13 repelling beads joined by 15 springs

Classical beads a to m move in three dimensions. Each of the springs ab, bc, bm, cd, ch, cl, de, dh, dl, ef, eg, hi, hl, ij, ik has the energy r²/2, and each of the 78 pairs of beads adds 1/r, r being their distance. Springs can cross. Enclose the lowest energy E₀.

Bounds are rounded outwards (lower ones down, upper ones up), the best c down, and energies in other dimensions up. Unless stated otherwise, gaps come from the printed bounds.

For any w > 0, 1/r ≥ m(w) − wr²/2 with m = (3/2)w^(1/3), and equality at w = 1/r³. Giving each pair a weight w leaves Σ m(w) plus a quadratic form in the positions, with the matrix Ω = L − L(w), where L is the springs' graph Laplacian and L(w) that of the weights. So Ω ⪰ 0 proves E₀ ≥ Σ m(w).

Equal weights. The degrees are 1, 3, 4, 4, 3, 1, 1, 4, 3, 1, 1, 3, 1, and det(λ − L) = λ(λ − 1)³(λ³ − 9λ² + 20λ − 4)²(λ³ − 9λ² + 23λ − 13). Its lowest nonzero root, 0.22154, must cover the eigenvalue 13w of L(w), so w = 0.01704 (rounded down) and E₀ ≥ 30.10.

Paths. There are 15, 18, 21, 12, 12 pairs at graph distances D = 1, 2, 3, 4, 5. Try w = c/D³. By Cauchy–Schwarz a pair's r² is at most D times the sum of r² along a shortest path, so it loads each spring there by c/D², shared equally among such paths. The loads, divided by c, are
bc de hi: 1 + 5/4 + 8/9 + 8/16 + 8/25 = 3.9589
cd ch dh: 1 + 2/4 + 5/9 + 4/16 + 4/25 = 2.4656
ab bm ef eg ij ik: 1 + 2/4 + 3/9 + 2/16 + 4/25 = 2.1183
cl dl hl: 1 + 1/4 + 2/9 = 1.4722
Loads up to 1 keep Ω ⪰ 0, so c ≈ 0.2526. The unrounded c gives m ≈ 0.9482, 0.4741, 0.3161, 0.2371, 0.1896 and E₀ ≥ 34.51. Testing Ω directly allows c = 0.3659, for 39.05.

Free weights. E is convex in the Gram matrix of the beads, so its minimum in 12 dimensions is easy to find, and its unrounded distances give the best w, here rounded down.
pairs | D | r | w | m | r in 3D
ab bm ef eg ij ik | 1 | 1.263 | 0.496 | 1.1874 | 1.26
bc de hi | 1 | 1.781 | 0.176 | 0.8406 | 1.78
cd ch dh | 1 | 1.365 | 0.392 | 1.0978 | 1.37
cl dl hl | 1 | 1.041 | 0.885 | 1.4401 | 1.04
ac cm df dg hj hk | 2 | 2.832 | 0.044 | 0.5296 | 2.83
am fg jk | 2 | 1.742 | 0.189 | 0.8608 | 1.74
bd bh ce ci di eh | 2 | 3.039 | 0.0356 | 0.4934 | 3.04
bl el il | 2 | 2.694 | 0.0511 | 0.5566 | 2.69
ad ah cf cg cj ck dj dk dm fh gh hm | 3 | 4.030 | 0.0152 | 0.3716 | 4.01–4.05
al fl gl jl kl lm | 3 | 3.693 | 0.0198 | 0.4058 | 3.55–3.83
be bi ei | 3 | 4.440 | 0.0114 | 0.3376 | 4.44
ae ai bf bg bj bk ej ek em fi gi im | 4 | 5.321 | 0.00663 | 0.2818 | 5.28–5.38
af ag aj ak fj fk fm gj gk gm jm km | 5 | 6.143 | 0.00431 | 0.2441 | 5.91–6.27
Ω has the diagonal 0.19, 1.66, 1.935, 1.935, 1.66, 0.19, 0.19, 1.935, 1.66, 0.19, 0.19, 0.073, 0.19, and exact elimination finds only the positive pivots 0.190, 0.326, 0.387, 1.40, 1.26, 0.002, 0.002, 0.220, 0.161, 0.0009, 0.0007, 0.0007. So E₀ ≥ 41.867. Weights of 14 digits (0.02 s) give 41.8939, and with the best of 150 descents in 3D,
41.8939 ≤ E₀ ≤ 41.8999.

Relative to the upper bound, the gap is 28% with equal weights, 18% with paths, 6.8% with the best c and 0.014% with free weights. The relaxed optimum spans 6 dimensions (numerically), with Σx² = 47.0, 47.0, 1.52, 1.52, 1.52, 0.721 along its principal axes. The trial has Σx² = 47.1, 47.1, 5.20. Of the gap, from unrounded values, 0.4% is the quadratic form Ω, and the tangents lose 99.6%, led by the rows of al (62.4%), af (29.1%) and ae (5.0%). The best energies found in 1D (64.7896) and in 2D (42.1359) obey the same bound.